Closed-walk bounds for the Γ-matrix Kitaev model on a modulated diamond lattice, K = (2, 1, 3, 1)

Spins 3/2, each with five anticommuting Hermitian matrices Γ that square to 1, sit on an infinite diamond lattice with a periodic pattern of couplings. Its 3D cell has eight sites (A1 to A4, B1 to B4), and B1(0,1,0) is B1 shifted by (0,1,0) cells. Each cell's 16 bonds form four symmetry classes:
class 1, K₁ = 2: A1–A2, A3–A4 (making dimers)
class 2, K₂ = 1: A1–B1, A1–B1(0,1,0), A2–B2, A2–B2(0,1,0), A3–B3, A3–B3(0,−1,0), A4–B4(0,0,−1), A4–B4(0,−1,−1) (making chains)
class 3, K₃ = 3: B1–B3, B1–B3(1,0,0), B2–B4, B2–B4(1,0,0) (making chains)
class 4, K₄ = 1: A1–A2(1,0,0), A3–A4(1,0,0) (making dimers)
A site uses a different Γ for each of its bonds in H = Σ K ΓᵢΓⱼ. Bound the ground-state energy per site, e, without assuming a flux sector.

Bounds are rounded outwards (lower ones down, upper ones up), and any percentage after “over” down. Gaps come from the printed bounds.

Kitaev's mapping turns H into free Majorana fermions with conserved bond signs uᵢⱼ = −uⱼᵢ = ±1. For the best signs, e = −⟨|ε|⟩/2, averaged over the eigenvalues ε of Mᵢⱼ = iKuᵢⱼ. Row sums show |ε| ≤ 8. The moments μₙ = ⟨εⁿ⟩ count closed walks, and odd loops cancel against their reverses. Let w₁, w₂, w₃, w₄ be the mean product of iu around these loops, from −1 (π flux) to 1:
w₁: A1–A2–B2–B4(1,0,0)–B2(1,0,0)–A2(1,0,0), eight hexagons a cell
w₂: A1–B1–B3–A3(0,1,0)–B3(0,1,0)–B1(0,1,0), four hexagons a cell
w₃: A3–A4–B4(0,0,−1)–A4(0,1,0)–A3(0,1,0)–B3, two hexagons a cell
w₄: A3–B3–A3(0,1,0)–A4(1,1,0)–B4(1,0,−1)–A4(1,0,0), two hexagons a cell
With ΣK² = 7 at A1 and 20 at B1,
  μ₂ = 27/2
  μ₄ = 715/2
  μ₆ = 23277/2 + 216w₁ + 54w₂ + 12w₃ + 3w₄
  μ₈ = 819819/2 + 16128w₁ + 5184w₂ + 896w₃ + 248w₄ + 1256v
where −1 ≤ v ≤ 1 averages the 24 further loops a cell that 8 steps can trace.

Cauchy–Schwarz gives e ≥ −√μ₂/2 ≥ −1.8372. An even polynomial that touches t = |ε| from above at 2 and 6 uses more:
  10944 + 3760t² − 92t⁴ + t⁶ − 12288t = (t − 2)²(t − 6)²(76 + 16t + t²) ≥ 0.
Averaging gives 12288⟨|ε|⟩ ≤ 80905/2 + 216w₁ + 54w₂ + 12w₃ + 3w₄, which is at most 81475/2, at w₁ = 1, w₂ = 1, w₃ = 1 and w₄ = 1. So e ≥ −81475/49152 > −1.6577.

For a trial sector, take u = 1 along each bond as listed, but −1 on A1–A2, A3–A4, A1–B1, A2–B2, A3–B3(0,−1,0), A4–B4(0,0,−1), B1–B3(1,0,0) and B2–B4(1,0,0), repeated in every cell. Then w₁ = 1, w₂ = 1, w₃ = 1 and w₄ = 1, and this sector has μ₄ = 715/2 and μ₆ = 23847/2. Hölder's inequality gives e ≤ −√(μ₂³/μ₄)/2 ≤ −1.3116, and polynomials under |ε| of degree 8, 12 and 32 give −1.5111, −1.5656 and −1.6057. An uncertified band sum is −1.6110.

Any even polynomial above |ε| on [0, 8] bounds e from below once every loop is given its worst flux. A linear program picks one of each degree, and Sturm's theorem checks it. The last two columns describe the uncertified optimum, and like the gap they use the loop relations.
degree | loop types | e ≥ | with loop relations | relative gap to −1.6057 | touches at t | w₁, w₂, w₃, w₄
2 | 0 | −1.8372 | −1.8372 | 14% | 3.7 | –
4 | 0 | −1.7389 | −1.7389 | 8.3% | 3.2, 8.0 | –
6 | 4 | −1.6526 | −1.6526 | 2.9% | 2.3, 5.9 | 1, 1, 1, 1
8 | 8 | −1.6449 | −1.6436 | 2.4% | 2.2, 5.7, 8.0 | 1, 1, 1, 1
10 | 39 | −1.6328 | −1.6298 | 1.5% | 1.9, 4.5, 6.3 | 1, 1, 1, 1
12 | 152 | −1.6313 | −1.6267 | 1.3% | 1.8, 4.1, 6.2, 8.0 | 1, 1, 1, 1
The 3564 loop relations at degree 12 are among the linear inequalities that follow when two loops' signs fix that of a third.

The best lower bound is the table's entry for degree 12 with loop relations, from a separate polynomial that isn't printed. So −1.6267 ≤ e ≤ −1.6057. At degree 12 with the loop relations, w₁ ≤ −0.63 would force e ≥ −1.6056, so over 18% of those hexagons have zero flux. The 0.021 between the bounds is too wide for this energy argument to fix the sign of w₁, w₂ or w₃. Only w₁, w₂ and w₃ were tested in this way.